Stability against breakup of charges (+3, +3, −2, −2) of masses (3, 3, 1.5, 1) in a plane

Four point charges move in a continuous plane, with H = Σ pᵢ²/2mᵢ + Σᵢ<ⱼ qᵢqⱼ/rᵢⱼ and ħ = 1. Particles 1 to 4 have charges +3, +3, −2, −2 and masses 3, 3, 1.5, 1. E is the bottom of the spectrum, at zero total momentum, with identical particles symmetric in space. Labels such as 13 name groups of particles. Is there a bound state, and by how much?

All bounds are rounded outwards (lower ones down, upper ones up), with T and the required −V rounded up. Percentages come from the printed numbers and, except the first trial function's, are rounded down.

By the HVZ theorem the continuum starts at the lowest breakup into two fragments. A trial energy proves binding only against lower bounds on those. A fragment with no attraction counts as 0, and a pair with attraction −g/r and ν = 1/mᵢ + 1/mⱼ has −2g²/ν. Triples are bounded below by a verified local energy (Barta) or by their pairs. Upper bounds come from Gaussians or from their own breakups. Rounded outwards:
13, 23: g = 6, ν = 1, energy −72
14, 24: g = 6, ν = 4/3, energy −54
123: [−72.189, −72.000], not shown to be below its pair 13
124: [−54.096, −54.000], not shown to be below its pair 14
134, 234: [−86.526, −86.071], at least 19% below its pair 13

The breakups, up to symmetry, are:
fragments | their charges | energy
13 + 24 | +1, +1 | −126
134 + 2 | −1, +3 | [−86.526, −86.071]
123 + 4 | +4, −2 | [−72.189, −72.000]
124 + 3 | +4, −2 | [−54.096, −54.000]
12 + 34 | +6, −4 | 0
The lowest is 13 + 24.

A first trial function is exp(−Σ aᵢⱼrᵢⱼ²), with a₁₃ = a₂₃ = 20, a₁₄ = a₂₄ = 13 and the rest zero. Its kinetic energy is Σaν ≈ (2 × 20 × 1 + 2 × 13 × 4/3) ≈ 74.7. Each ⟨1/r⟩ is √(2π/Ω), where Ω is the pair's resistance in a network of conductances aᵢⱼ: Ω₁₂ = 0.06061, Ω₁₃ = Ω₂₃ = 0.04015, Ω₁₄ = Ω₂₄ = 0.05361, Ω₃₄ = 0.06346. The potential energy is 9 × 10.18 − 12 × 12.51 − 12 × 10.83 + 4 × 9.950 ≈ −148.7. The total, about −74.0, is 41% short of −126.000.

Sums of such Gaussians, symmetrized and with every aᵢⱼ locally optimized as a random search adds terms, under a growing cap on their widths, give in ball arithmetic the upper bounds U. Margins are relative, and rounded down.
Gaussians | U | margin below −126.000 | seconds
1 | −97.9 | −22.4% | 0.06
3 | −118.4 | −6.04% | 0.2
8 | −128.6 | 2.06% | 0.5
20 | −131.847 | 4.64% | 1.3
60 | −132.567 | 5.21% | 3.0
200 | −132.629 | 5.26% | 11

U first passes −126.000 with eight Gaussians. The system is bound, by at least 6.62. A separate splitting of H into triples gives E ≥ −155.30, so the binding energy is at most 29.3.

In the last trial state (⟨1/r⟩ is rounded so as to raise the energy, and ⟨r⟩ is uncertified):
pairs | qᵢqⱼ | ⟨1/r⟩ | ⟨r⟩ | ⟨r⟩ of the pair alone
12 | +9 | 7.3636 | 0.190 | –
13, 23 | −6 | 16.800 | 0.133 | 0.0833
14, 24 | −6 | 13.808 | 0.149 | 0.111
34 | +4 | 8.9432 | 0.185 | –
Its potential energy is thus V ≤ −265.25, and its kinetic energy is found to be T ≤ 62.650/m₁ + 62.650/m₂ + 71.835/m₃ + 42.974/m₄. For other masses the same state, best dilated, gives E ≤ −V²/(4T). That proves binding if it's below each breakup whose fragments don't have opposite charges, since a 1/r tail binds any that do. For example:
change | T | E ≤ | those breakups ≥ | verdict
m₁ × 0.8 | 137.86 | −127.58 | −122.83 (14 + 23) | bound
m₁ × 1.25 | 128.46 | −136.92 | −131.15 (13 + 24) | bound
m₃ × 0.8 | 144.61 | −121.63 | −115.72 (13 + 24) | bound
m₃ × 1.25 | 123.06 | −142.93 | −137.08 (13 + 24) | bound
m₄ × 0.8 | 143.38 | −122.67 | −117.48 (13 + 24) | bound
m₄ × 1.25 | 124.04 | −141.80 | −135.53 (13 + 24) | bound
m₁ and m₂ × 0.8 | 143.08 | −122.93 | −117.29 (13 + 24) | bound
m₁ and m₂ × 1.25 | 124.28 | −141.53 | −133.99 (13 + 24) | bound
At the original masses it's enough that −V ≥ 258.56 > √(4 × 132.64 × 126.000). The repulsions add up to at most 102.1 and can only raise thresholds, so they could all be 6.5% stronger.